Levels of a sum of two powers, bounded by its classical partition function

In the continuum in three dimensions, H = −∇² + V(r) (ħ = 1, mass ½), with V(r) = r² + √r. Bound the lowest level E for ℓ = 0, 1, 2, 4, 7, 8 and 9, from integrals of the Boltzmann factor e^(−tV). Errors, in brackets, are relative to the kinetic energy.

Bounds are rounded outwards (lower ones down, upper ones up). Errors come from the printed numbers, unless stated otherwise.

Dividing out r^ℓ makes each of these levels a ground state in D = 3 + 2ℓ dimensions. There the classical partition function is Z = cJ/t^(D/2), with J = ∫r^(D−1) e^(−tV) dr and c = 2^(1−D)/Γ(D/2). Golden–Thompson gives e^(−tE) ≤ Z for every t (Symanzik's bound). One can instead bound the kinetic energy by the density's entropy (log-Sobolev), and then use Gibbs' variational principle. That raises the bound to E ≥ (D ln(e/2) − ln Z)/t, which is exact for an oscillator. For comparison, Hardy's inequality gives E ≥ min[V + 0.25(D − 2)²/r²]. From above, ψ = e^(−tV/2) has the energy ⟨V⟩ + 0.25t²⟨V′²⟩, where V′ = 0.5/√r + 2r. Integrals are enclosed in interval arithmetic, and errors are measured from the middle of a validated node count's interval.

For ℓ = 0, D = 3, c = 1/(2√π) and 4.02534 < E < 4.02535, with a kinetic energy near 1.63.
- Hardy's inequality gives the minimum of V + 0.25/r², at r ≈ 0.64, so E ≥ 1.81 (136%).
- Symanzik, at t = 1.2: J ≈ 0.1063 and ln Z ≈ −3.780, so E ≥ 3.15 (54%).
- Log-Sobolev, at t = 0.92: J ≈ 0.194075, so tE is at least about 0.92056 + 2.77995, and E ≥ 4.0222 (0.19%). Numerically, Gibbs' step causes 81% of the unrounded error.
- The trial state, at t = 0.91: ⟨V⟩ ≈ 2.4064 and ⟨V′²⟩ ≈ 7.90962, so E ≤ 4.044 (1.1%).

The log-Sobolev bound in the other sectors:
ℓ | c | t | J | ln Z | lower
1 | 1/(12√π) | 0.94 | 0.249042 | −4.29272 | 6.1989 (0.059%)
2 | 1/(120√π) | 0.954 | 0.5509951 | −5.791065 | 8.32183 (0.026%)
4 | 1/(30240√π) | 0.967 | 7.347836 | −8.710318 | 12.49813 (0.0089%)
7 | 1/(518918400√π) | 0.976 | 1660.716 | −13.018130 | 18.68302 (0.0030%)
8 | 1/(17643225600√π) | 0.978 | 13466.71 | −14.446673 | 20.73300 (0.0023%)
9 | 1/(670442572800√π) | 0.98 | 122017.6 | −15.879520 | 22.77900 (0.0020%)

The other two lower bounds, the trial state's upper bound, and the true level with its uncertified kinetic energy:
ℓ | Hardy | Symanzik | trial state | E between | ⟨T⟩
1 | 4.09 (80%) | 4.78 (54%) | 6.2074 (0.26%) | 6.20046 and 6.20047 | 2.65
2 | 6.24 (57%) | 6.37 (53%) | 8.3266 (0.10%) | 8.322796 and 8.322797 | 3.67
4 | 10.44 (36%) | 9.47 (53%) | 12.5004 (0.031%) | 12.498634 and 12.498635 | 5.69
7 | 16.64 (23%) | 14.06 (53%) | 18.68416 (0.010%) | 18.683283 and 18.683284 | 8.71
8 | 18.70 (21%) | 15.58 (53%) | 20.73396 (0.0075%) | 20.733226 and 20.733227 | 9.72
9 | 20.7 (19%) | 17.0 (54%) | 22.77985 (0.0060%) | 22.779209 and 22.779210 | 10.7

Hardy beats Symanzik for ℓ = 4, 7, 8 and 9, but never beats log-Sobolev here.